A waveguide of width 2 with three bulges

x | 0 | 6 | 8 | 14 | 15 | 17 | 19 | 25 | 28
ceiling | 2 | −1 | 1 | −1 | 1 | −3 | −2 | −2 | −3
floor | 0 | −2 | −3 | −4 | −3 | −4 | −3 | −5 | −5

Two hard walls run straight between these heights, and level beyond them. Bound the eigenvalues λₙ of −∇² below the continuum.

Bounds are rounded outwards (lower ones down, upper ones up), and all levels with the potential V are rounded down. Gaps and percentages come from the printed numbers.

The continuum's edge is π²/4 = 2.467401. A cross-section of width w costs at least V = π²/w², so the lowest level of −f″ + Vf is a lower bound. Trial states f(x) times the local transverse ground state instead see W = V + (π²(a² + ab + b²)/3 + (a − b)²/4)/w², where a and b are the floor's and ceiling's slopes. So every level of −f″ + Wf is an upper bound (Born–Huang).

x | w | a, b | Ww²
0 to 6 | 2 to 1 | −1/3, −1/2 | 127π²/108 + 1/144 = 11.61
6 to 8 | 1 to 4 | −1/2, 1 | 5π²/4 + 9/16 = 12.90
8 to 14 | 4 to 3 | −1/6, −1/3 | 115π²/108 + 1/144 = 10.52
14 to 15 | 3 to 4 | 1, 2 | 10π²/3 + 1/4 = 33.15
15 to 17 | 4 to 1 | −1/2, −2 | 11π²/4 + 9/16 = 27.70
17 to 19 | 1 | 1/2, 1/2 | 5π²/4 = 12.34
19 to 25 | 1 to 3 | −1/3, 0 | 28π²/27 + 1/36 = 10.26
25 to 28 | 3 to 2 | 0, −1/3 | 28π²/27 + 1/36 = 10.26

At the energy edge − κ², the solution that decays on the left starts with f′/f = κ. By Sturm, a level lies lower exactly if f has a node or ends with f′/f < −κ. In unit steps, integrate with each step's least V at κ = 1.3, and with its largest W at κ = 1.1. The integration carries unrounded values.

to x | w there | least V | f′/f | largest W | f′/f
1 | 11/6 | 2.467 | 1.300 | 3.455 | 1.460
2 | 5/3 | 2.936 | 1.460 | 4.181 | 1.701
3 | 3/2 | 3.553 | 1.658 | 5.161 | 1.970
4 | 4/3 | 4.386 | 1.894 | 6.532 | 2.293
5 | 7/6 | 5.552 | 2.181 | 8.532 | 2.695
6 | 1 | 7.251 | 2.542 | 11.613 | 3.217
7 | 5/2 | 1.579 | 1.051 | 12.900 | 3.412
8 | 4 | 0.617 | 0.417 | 2.064 | 1.091
9 | 23/6 | 0.617 | 0.172 | 0.716 | 0.181
10 | 11/3 | 0.672 | 0.053 | 0.782 | −0.318
11 | 7/2 | 0.734 | 0.008 | 0.858 | −1.236
12 | 10/3 | 0.806 | 0.036 | 0.946 | node
13 | 19/6 | 0.888 | 0.138 | 1.049 | –
14 | 3 | 0.984 | 0.294 | 1.168 | –
15 | 4 | 0.617 | 0.095 | 3.683 | –
16 | 5/2 | 0.617 | −0.068 | 4.433 | –
17 | 1 | 1.579 | 0.604 | 27.704 | –
18 | 1 | 9.870 | 3.006 | 12.337 | –
19 | 1 | 9.870 | 3.015 | 12.337 | –
20 | 4/3 | 5.552 | 2.194 | 10.263 | –
21 | 5/3 | 3.553 | 1.682 | 5.773 | –
22 | 2 | 2.467 | 1.325 | 3.695 | –
23 | 7/3 | 1.813 | 1.053 | 2.566 | –
24 | 8/3 | 1.388 | 0.831 | 1.885 | –
25 | 3 | 1.097 | 0.639 | 1.443 | –
26 | 8/3 | 1.097 | 0.588 | 1.443 | –
27 | 7/3 | 1.388 | 0.736 | 1.885 | –
28 | 2 | 1.813 | 0.976 | 2.566 | –

The first ends above −1.3 with no node, so no level is below 0.7774. The second has a node, so λ₁ ≤ 1.258. These and finer steps give these levels, where with V only the first is a bound:

step | levels with V | with W
1 | 0.8312, 1.045, 1.436, 1.440, 2.033, 2.116 | 1.061, 1.633, 1.858
1/4 | 0.8807, 1.159, 1.539, 1.571, 2.212, 2.267 | 0.9982, 1.516, 1.684, 2.260, 2.4274
1/32 | 0.8966, 1.198, 1.575, 1.622, 2.277, 2.314 | 0.9821, 1.486, 1.642, 2.201, 2.3844

Cutting off a lead 1.5 widths down with a Robin wall of coefficient κ leaves a tail that costs at least its threshold minus κ². So λₙ is at least the smaller of that and the cut region's n-th level, which finite elements bound by Lehmann–Goerisch. The same functions, with tails that decay at the rate κ, give upper bounds. Binding is the edge minus the upper bound.

n | κ | lower | upper | binding/edge | gap/binding
1 | 1.227 | 0.960346 | 0.960348 | 61.1% | 0.00013%
2 | 1.044 | 1.37567 | 1.37571 | 44.2% | 0.0037%
3 | 0.9139 | 1.63193 | 1.63194 | 33.9% | 0.0012%
4 | 0.7445 | 1.91280 | 1.91285 | 22.5% | 0.0090%
5 | 0.3264 | 2.36078 | 2.36079 | 4.32% | 0.0094%

Neumann cuts at x = 0 and 28 leave level 6 at or above 2.554, so exactly five levels lie below the edge. Of the binding energies of the first five, in steps of 1/32, V gives 104%, 116%, 107%, 152% and 179%, and W gives 99%, 90%, 99%, 48% and 78%. The stepped V also has one spurious level.